Saturation field of competing exchange on a six-coordinated tetragonal net, J = (0.8, −1, 1)

Spins 1/2 sit on an infinite six-coordinated tetragonal net. Its 3D cell has four sites (A1 to A4), and A1(0,0,1) is A1 shifted by (0,0,1) cells. Each cell's twelve bonds form three symmetry classes:
class 1, J₁ = 0.8: A1–A1(0,0,1), A2–A2(0,0,1), A3–A3(0,0,1), A4–A4(0,0,1) (making chains)
class 2, J₂ = −1: A1–A2, A1–A3, A2–A4, A3–A4 (making squares)
class 3, J₃ = 1: A1–A4(0,1,0), A1–A4(0,1,1), A2–A3(1,0,0), A2–A3(1,0,−1) (making chains)
H = Σ J Sᵢ·Sⱼ − h Σ Sᶻᵢ counts each bond once, with ħ = 1. Bound h*, the least h at which the fully polarized state is a ground state.

Bounds are rounded outwards (lower ones down, upper ones up), and a tiny safety margin can shift even round values. Gaps come from the printed bounds.

Let p₁, p₂, p₃ average the singlet projector Π = 1/4 − S·S by class, and n average ν = 1/2 − Sᶻ. A cell's energy exceeds the polarized state's by −3.2 p₁ + 4p₂ − 4p₃ + 4hn. Since 0 ≤ Πᵢⱼ ≤ νᵢ + νⱼ, and the antiferromagnetic couplings sum to 3.6 at A1, h* ≤ 3.6.

Give a magnon, or one flipped spin, the amplitudes u = 1, 1, 1, 1 on A1, A2, A3, A4, changing sign with each step along the third axis. A bond's Π is then (Δu)²/2, and by class Σ(Δu)² is 4 × 2² = 16, 0 and 2 × 2² = 8. So h* ≥ (0.8 × 16 + 8)/(2 × 4) = 13/5 = 2.6.

This optimized state lies below the polarized one for h under its entry, by interval arithmetic.
state | h* ≥
one magnon, with Bloch phases (108°, −108°, −144°) per cell | 2.756
A search for compact bound states of two, three or four magnons found none that beats one magnon.

Spread the coefficients of −3.2 p₁ + 4p₂ − 4p₃ + 4hn over a cluster to make an operator W, perhaps with added terms whose weights cancel over equivalent places. If W ≥ 0, then summing its symmetry copies shows that no state lies below the polarized one, so h* ≤ h. Here is one of 12 clusters tried with tuned weights, the best trade-off of bound and simplicity in its size range:
I, a class-2 bond with four of its ten neighbours: A1, A2, A3(1,0,0), A4(0,1,0), A3(1,0,−1), A4(0,1,1)
The table has the best h at which a search by Newton's method certified each, to 0.001, with the number of free weights in brackets.
cluster | sites | equal weights | tuned weights | added pair terms | added three-site terms | gap relative to 2.756 | seconds
I | 6 | 3.151 | 2.757 (1) | none free | none free | 0.036% | 0.7

At h = 2.76, number the sites of I from 1 to 6 and share out these weights evenly:
Π, class 1, total −3.2: −3.2 over 3–5, 4–6
Π, class 2, total 4: 4 over 1–2
Π, class 3, total −4: −4 over 1–4, 1–6, 2–3, 2–5
ν, total 11.04: 2.63 over 1, 2; 8.41 over 3, 4, 5, 6
With 1 to 6 flipped spins, W's lowest levels are 0.0025, 0.0050, 1.3, 2.6, 6.8, 11. Interval Cholesky factorization proves W ≥ 0.0024 outside the polarized state, where it vanishes, so h* ≤ 2.76. The table's 2.757 comes from a separate certificate at that h, with the weights tuned to seven decimals.

The best upper bound is the table's entry for I with tuned weights, whose certificate isn't printed. So 2.756 ≤ h* ≤ 2.757. The two sides are only 0.001 apart.